Seven quantum particles joined as a network of 13 bonds: bounds from springs

Seven distinguishable particles of mass 1 move in the two-dimensional continuum at zero total momentum. They are bonded along 13, 17, 25, 26, 27, 34, 36, 45, 46, 47, 56, 57, 67, and H = Σpᵢ²/2mᵢ + Σ_bonds v(r), with ħ = 1. Bound the ground-state energy E for v = ln r and v = r⁶.

Bounds are rounded outwards (lower ones down, upper ones up), and the constants in their formulas in the safe direction. Percentages come from the printed numbers.

If the kinetic energy is at least Σap², with each p conjugate to its bond, then E is at least the sum of the lowest levels e(a) of ap² + v. The naive split divides each particle's 1/2m equally among its bonds. Any springs kr²/2 on the bonds give a split that wastes nothing: if their ground state has ⟨r²⟩ = D on a bond, then a = kD²/2 and p = Σₗ⟨rₗ·r⟩pₗ/⟨r²⟩ (optimized Hall–Post). In the tables D, a and e are rounded down in turn, and sums count each bond of a row. For k = 1 the normal modes' z = ω² solve z⁶ − 26z⁵ + 273z⁴ − 1474z³ + 4288z² − 6320z + 3647 = 0, and are 1.64, 2.83, 3.94, 5.31, 5.87, 6.41, so Σω = ΣD ≈ 12.21.
bonds | naive a | D | a
13 | 1/4 + 1/6 = 5/12 | 1.11964 | 0.62679
17 | 1/4 + 1/10 = 7/20 | 1.07858 | 0.58166
25 | 1/6 + 1/8 = 7/24 | 0.95798 | 0.45886
26 | 1/6 + 1/10 = 4/15 | 0.93391 | 0.43609
27 | 1/6 + 1/10 = 4/15 | 0.93451 | 0.43665
34 | 1/6 + 1/8 = 7/24 | 0.98850 | 0.48856
36 | 1/6 + 1/10 = 4/15 | 0.96543 | 0.46602
45 | 1/8 + 1/8 = 1/4 | 0.91741 | 0.42082
46 | 1/8 + 1/10 = 9/40 | 0.86432 | 0.37352
47 | 1/8 + 1/10 = 9/40 | 0.88092 | 0.38801
56 | 1/8 + 1/10 = 9/40 | 0.86531 | 0.37438
57 | 1/8 + 1/10 = 9/40 | 0.86860 | 0.37723
67 | 1/10 + 1/10 = 1/5 | 0.83081 | 0.34512

For v = ln r, scaling gives e(a) ≥ 0.526508 + (ln a)/2. The best springs obey k ∝ 1/D, solved by iteration (0.06 s) and rounded.
bond | naive e | e at k = 1 | tuned k | D | a | e
13 | 0.0887 | 0.2929 | 0.63 | 1.36686 | 0.58851 | 0.2614
17 | 0.0015 | 0.2555 | 0.67 | 1.28767 | 0.55546 | 0.2325
25 | −0.0896 | 0.1370 | 0.84 | 1.02509 | 0.44133 | 0.1175
26 | −0.1344 | 0.1115 | 0.87 | 0.99407 | 0.42985 | 0.1043
27 | −0.1344 | 0.1121 | 0.87 | 0.99790 | 0.43317 | 0.1081
34 | −0.0896 | 0.1683 | 0.78 | 1.10654 | 0.47752 | 0.1569
36 | −0.1344 | 0.1447 | 0.8 | 1.07586 | 0.46298 | 0.1414
45 | −0.1667 | 0.0937 | 0.9 | 0.96300 | 0.41731 | 0.0895
46 | −0.2194 | 0.0341 | 0.96 | 0.90336 | 0.39170 | 0.0578
47 | −0.2194 | 0.0531 | 0.93 | 0.92717 | 0.39973 | 0.0680
56 | −0.2194 | 0.0352 | 0.96 | 0.89930 | 0.38819 | 0.0533
57 | −0.2194 | 0.0390 | 0.95 | 0.90730 | 0.39101 | 0.0569
67 | −0.2783 | −0.0055 | 1 | 0.86441 | 0.37360 | 0.0342
Summing over bonds gives E ≥ −1.8148 (naive), 1.4716 (k = 1) and 1.4818 (tuned k). Parabolas α + 1.34 kr²/2 that touch v lie above it, so envelope theory gives Σα + Σω ≤ −7.3534 + 11.2277 × √1.34, and E ≤ 5.6437. A Gaussian with variances sD has ⟨H⟩ ≤ 2.8070/s + 6.5 ln s + 0.84976, so E ≤ 1.8919 at s = 0.432. Write it as exp(−ρ²/4s). Any function of this hyperradius ρ sees at most −0.93567∇² + 13 ln ρ − 14.745 in 12 dimensions, the operator that reproduces those terms, so E ≤ 1.8040.
Thus 1.4818 ≤ E ≤ 1.8040. Relative to ⟨T⟩ = 6.5, the three splits fall short by 56%, 5.1% and 5.0%, and the envelope misses by 59%. Tuning the springs closes 3% of the gap left at k = 1.

For v = r⁶, scaling gives e(a) ≥ 2.60938 a^(3/4). The best springs obey k ∝ D², solved by iteration (0.07 s) and rounded.
bond | naive e | e at k = 1 | tuned k | D | a | e
13 | 1.353 | 1.8381 | 1 | 1.14288 | 0.65308 | 1.8956
17 | 1.187 | 1.7379 | 0.96 | 1.12052 | 0.60267 | 1.7848
25 | 1.035 | 1.4547 | 0.85 | 1.05861 | 0.47627 | 1.4959
26 | 0.968 | 1.4002 | 0.83 | 1.03813 | 0.44725 | 1.4270
27 | 0.968 | 1.4016 | 0.82 | 1.03818 | 0.44190 | 1.4142
34 | 1.035 | 1.5248 | 0.87 | 1.06942 | 0.49749 | 1.5457
36 | 0.968 | 1.4717 | 0.85 | 1.05086 | 0.46933 | 1.4796
45 | 0.922 | 1.3633 | 0.81 | 1.03225 | 0.43154 | 1.3893
46 | 0.852 | 1.2467 | 0.74 | 0.98250 | 0.35716 | 1.2055
47 | 0.852 | 1.2828 | 0.76 | 0.99562 | 0.37667 | 1.2546
56 | 0.852 | 1.2488 | 0.74 | 0.98655 | 0.36011 | 1.2130
57 | 0.852 | 1.2560 | 0.74 | 0.98772 | 0.36096 | 1.2151
67 | 0.780 | 1.1749 | 0.69 | 0.95205 | 0.31270 | 1.0911
Summing over bonds gives E ≥ 12.624 (naive), 18.4015 (k = 1) and 18.4114 (tuned k). Parabolas α + 2.8 kr²/2 that touch v lie below it, so envelope theory gives Σα + Σω ≥ −6.180 + 11.092 × √2.8, and E ≥ 12.380. A Gaussian with variances sD has ⟨H⟩ ≤ 2.7732/s + 697.42 s³, so E ≤ 19.379 at s = 0.191. Functions of its hyperradius see at most −0.92440∇² + 0.25946 ρ⁶ in 12 dimensions, so E ≤ 19.053.
Thus 18.4114 ≤ E ≤ 19.053. Relative to the best upper bound, the three splits fall short by 34%, 3.4% and 3.4%, and the envelope misses by 35%. Tuning the springs closes 2% of the gap left at k = 1.